Casimir bounds for Fe₆Ni₂ as a triply bridged double cubane

Sites 1, 8 are Ni²⁺ (s = 1); sites 2…7 are Fe³⁺ (s = 5/2). H = Σ J Sᵢ·Sⱼ over 15 bonds (model values, cm⁻¹):
J = 50 on 2–3, 2–4, 3–4, 5–6, 5–7, 6–7
J = 30 on 1–2, 1–3, 1–4, 5–8, 6–8, 7–8
J = 10 on 2–7, 3–6, 4–5
Bound E₀, the lowest of its 419,904 energies, by splitting H into solvable pieces.

Bounds are rounded outwards (lower ones down, upper ones up). Gaps, the slack and its shares come from the printed numbers.

If H is a sum of pieces, E₀ is at least the sum of their lowest eigenvalues. S(A) sums the spins on the sites A, so S(A)² = Σ s(s+1) + 2Σ Sᵢ·Sⱼ. Two such spins of sizes a and b, coupled to c (written a ⊗ b → c), have S(A)·S(B) = [c(c+1) − a(a+1) − b(b+1)]/2. Images are under the 12 symmetries generated by (3 4)(5 6), (2 3)(6 7) and (1 8)(2 5)(3 6)(4 7).

Minimizing each bond, E₀ ≥ −6×30×1×(5/2 + 1) − 6×50×(5/2)×(5/2 + 1) − 3×10×(5/2)×(5/2 + 1) = −3517.5. That would need S₂·S(1,3,4,7) = −3.5 − 3×8.75 = −29.75, below its minimum −23.75.

A star is a site with some of its neighbours. A linear program shares the couplings among stars:
  5 S₂·S(1,3,4,7) ≥ −5×(5/2)×(17/2 + 1) = −118.75 [6 images]
  5 S₁·S(2,3,4) ≥ −5×1×(15/2 + 1) = −42.5; likewise S₈·S(5,6,7)
  20 S₂·S(1,3,4) ≥ −20×(5/2)×(6 + 1) = −350; likewise S₃·S(1,2,4), S₄·S(1,2,3), S₅·S(6,7,8), S₆·S(5,7,8) and S₇·S(5,6,8)
Pairs in several pieces get their full J: 20 + 2×5 = 30 on 1–2; 2×20 + 2×5 = 50 on 2–3; 2×5 = 10 on 2–7 (and pairs equivalent by symmetry). So E₀ ≥ −6×118.75 − 2×42.5 − 6×350 = −2897.5. No weights do better: ⟨Sᵢ·Sⱼ⟩ = −17/6 on 1–2, 1–3, 1–4, 5–8, 6–8, 7–8; −22/3 on 2–3, 2–4, 3–4, 5–6, 5–7, 6–7; −6.25 on 2–7, 3–6, 4–5 obeys all such inequalities at this energy. But it makes S(1,2,3,4)² = 28.25 + 2×(−3×17/6 − 3×22/3) = −32.75, below its minimum 0.75.

Adding triangles and tetrahedra:
  15 S(1,2,3,4)² ≥ 15×(1/2)×(3/2) = 11.25; likewise S(5,6,7,8)²
  10 S(2,3,4)² ≥ 10×(1/2)×(3/2) = 7.5; likewise S(5,6,7)²
  10 S₂·S₇ ≥ −10×(5/2)×(5/2 + 1) = −87.5; likewise S₃·S₆ and S₄·S₅
Pairs in several pieces get their full J: 30 + 20 = 50 on 2–3 (and pairs equivalent by symmetry). Subtract the squares' s(s+1) terms, 30×2 + 150×8.75 = 1372.5. So E₀ ≥ 2×11.25 + 2×7.5 − 3×87.5 − 1372.5 = −1597.5. Bicliques such as S(1,2)·S(3,4) gain nothing.

S(A)², S(B)² and S(A)·S(B) commute, so mixed pieces are solvable too, bonded or not:
  5 S(2,3,4)·S(1,5,6,7) + 9.3 S(2,3,4)² + 0.5 S(1,5,6,7)² is least at 1/2 ⊗ 5/2 → 2: 5×(−1.75) + 9.3×0.75 + 0.5×8.75 = 2.6 [2 images]
  −S₁·S(5,6,7) + 0.6 S(5,6,7)² is least at 1 ⊗ 1/2 → 3/2: −0.5 + 0.6×0.75 = −0.05 [2 images]
  12.5 S(1,2,3,4)² ≥ 12.5×(1/2)×(3/2) = 9.375; likewise S(5,6,7,8)²
  −5 S₂·S(5,6) + 2.1 S(5,6)² is least at 5/2 ⊗ 2 → 9/2: −5×5 + 2.1×6 = −12.4 [6 images]
Pairs in several pieces get their full J: 25 + 5 = 30 on 1–2; 1 − 1 = 0 on 1–5; 25 + 18.6 + 4.2 + 1.2 + 1 = 50 on 2–3; 2×5 − 2×5 = 0 on 2–5; 2×5 = 10 on 2–7 (and pairs equivalent by symmetry). Subtract the squares' s(s+1) terms, 162.6×8.75 + 26×2 = 1474.75. So E₀ ≥ 2×2.6 − 2×0.05 + 2×9.375 − 6×12.4 − 1474.75 = −1525.3.

Any state's mean energy bounds E₀ from above. A collinear state with 2, 3, 5, 8 down frustrates 1–4, 2–3, 5–8, 6–7 and gives −4×312.5 − 4×75 − 3×62.5 + 2×75 + 2×312.5 = −962.5. In a coupled state Sᵢ acts as gᵢS(A) (projection theorem), with g = 1 at first. Joining A to B adds the energy K times the product S(A)·S(B), where K = Σ J gᵢgⱼ over the bonds between them:
  Align S(1,4) to 7/2: g = 2/7 for s = 1 and 5/7 for s = 5/2, inner bonds 30×2.5 = 75.
  Align S(5,8) to 7/2: g = 2/7 for s = 1 and 5/7 for s = 5/2, inner bonds 30×2.5 = 75.
  S₂ with S₃, 5/2 ⊗ 5/2 → 3: product (12 − 8.75 − 8.75)/2 = −2.75, K = 50, energy −137.5; g scales by 1/2 and 1/2.
  S(1,4) with S(2,3), 7/2 ⊗ 3 → 1/2: product (0.75 − 15.75 − 12)/2 = −13.5, K = 2×30×(2/7)×(1/2) + 2×50×(1/2)×(5/7) = 310/7, energy −4185/7; g scales by (15.75 − 13.5)/0.75 = 3 and −2.
  S₆ with S₇, 5/2 ⊗ 5/2 → 3: product (12 − 8.75 − 8.75)/2 = −2.75, K = 50, energy −137.5; g scales by 1/2 and 1/2.
  S(1,2,3,4) with S(6,7), 1/2 ⊗ 3 → 7/2: product (15.75 − 0.75 − 12)/2 = 1.5, K = 2×10×(−1)×(1/2) = −10, energy −15; g scales by (0.75 + 1.5)/15.75 = 1/7 and 6/7.
  S(1,2,3,4,6,7) with S(5,8), 7/2 ⊗ 7/2 → 0: product (0 − 15.75 − 15.75)/2 = −15.75, K = 10×(15/49)×(5/7) + 2×50×(3/7)×(5/7) + 2×30×(2/7)×(3/7) = 13770/343, energy −61965/98.
So E₀ ≤ 2×75 − 2×137.5 − 4185/7 − 15 − 61965/98 < −1370.1, with S = 0.

method | certified E₀ | relative gap to −1449.8
15 bonds | ≥ −3517.5 | 143%
+ 74 stars | ≥ −2897.5 | 99.9%
+ 10 triangles and tetrahedra | ≥ −1597.5 | 10%
+ 9 bicliques | ≥ −1597.5 | 10%
12 pieces as above | ≥ −1525.3 | 5.2%
best mixed pieces found (0.1 s) | ≥ −1525.1 | 5.2%
SDP, ⟨O†O⟩ ≥ 0 for O linear in the spins (6 moments, <0.1 s) | ≥ −1611.1 | 11%
SDP, O quadratic (59 moments, <0.1 s) | ≥ −1477.9 | 1.9%
collinear | ≤ −962.5 | 34%
coupled | ≤ −1370.1 | 5.5%
matrix-product state (77 multiplets kept, S = 0, 0.8 s) | ≤ −1449.8 | 0

Uncertified ⟨Sᵢ·Sⱼ⟩, averaged over images, in the matrix-product state (coupled state in brackets): −0.41 (−0.45) on 1–2, −4.01 (−4.13) on 2–3, −5.74 (−1.65) on 2–7. The last split's slack, −1449.8 + 1525.3 = 75.5, divides among its pieces by how far their means in that state (from unrounded correlations) exceed their minima:
piece | mean | minimum | share with images
−5 S₂·S(5,6) + 2.1 S(5,6)² | −5.75 | −12.4 | 53%
12.5 S(1,2,3,4)² | 21.5 | 9.375 | 32%
5 S(2,3,4)·S(1,5,6,7) + 9.3 S(2,3,4)² + 0.5 S(1,5,6,7)² | 7.8 | 2.6 | 14%
−S₁·S(5,6,7) + 0.6 S(5,6,7)² | 0.40 | −0.05 | 1%